Four particles with a power-law potential: the lowest level of each permutation symmetry

Four particles of equal mass move in the three-dimensional continuum at zero total momentum, with H = Σpᵢ²/2m + Σv(rᵢⱼ) over 6 pairs and v(r) = √r. Units are ħ = m = 1. Functions of their positions are sorted by Young diagrams, from the symmetric [4] to the antisymmetric [1,1,1,1]. Bound the bottom E of the spectrum for each diagram. Which orderings follow?

Bounds and ranges are rounded outwards (lower ends down, upper ends up). Gaps come from the printed numbers.

Pairs. At zero total momentum H is the sum over pairs of ap² + v with a = 2/4 (Hall–Post), so an even pair is above that operator's lowest even level, and an odd pair above its lowest odd one. These are at least 1.596 and 2.002. On average, even pairs outnumber odd ones by the diagram's content, Σ(column − row).
Stars. H is also half the sum, over each choice of a central particle, of the others moving independently around it in ap² + v with a = 1/3 (Lévy-Leblond). They must fill its levels as if each column of the diagram were one kind of fermion. Let Fₙ be the sum of the lowest n states; labels such as 1p count the levels within a partial wave. A column of length n then contributes [(4 − n)Fₙ + nFₙ₋₁]/2. The lowest states are at or above 1.471 (1s) and 1.846 (1p ×3).
diagram | content | even, odd pairs | pairs: E ≥
[4] | 6 | 6, 0 | 9.57
[3,1] | 2 | 4, 2 | 10.38
[2,2] | 0 | 3, 3 | 10.79
[2,1,1] | −2 | 2, 4 | 11.20
[1,1,1,1] | −6 | 0, 6 | 12.01
Stars beat pairs for none of these; for [1,1,1,1] they give 2 F₃ ≥ 10.32.

Upper bounds come from one determinant for each column, a product that has exactly that symmetry because the columns fill nested sets of oscillator orbitals, the lowest being exp(−r²/2s), filled in the order x, y, z, xx, xy, xz, yy, …. With Q quanta, their internal kinetic energy is (Q + 4.5)/2s, and their potential energy is a sum of Talmi integrals Iₖ, the means of v in the densities r²ᵏ exp(−r²/2s). As v is concave in r², any tangent α + λr² lies above it, and that solvable problem bounds E from the same side (envelope theory). The gap to the best lower bound is relative to the trial state's kinetic energy.
diagram | Q | ⟨V⟩ | s | E ≤ | envelope: E ≤ | gap
[4] | 0 | 6I₀ | 1.17 | 9.62 | 10.14 | 2.6%
[3,1] | 1 | 4I₀ + 2I₁ | 1.32 | 10.46 | 10.98 | 3.8%
[2,2] | 2 | (11/4)I₀ + (5/2)I₁ + (3/4)I₂ | 1.45 | 11.22 | 11.74 | 19%
[2,1,1] | 2 | 2I₀ + 4I₁ | 1.44 | 11.27 | 11.74 | 3.1%
[1,1,1,1] | 3 | 6I₁ | 1.56 | 12.06 | 12.43 | 2.1%

What follows. The bounds order 9 of the 10 pairs of diagrams, through chains of these steps: [4] is below [3,1]; [3,1] is below [2,2] and [2,1,1]; [2,2] and [2,1,1] are below [1,1,1,1]. The step from [4] to [3,1] costs between 0.76 and 0.89.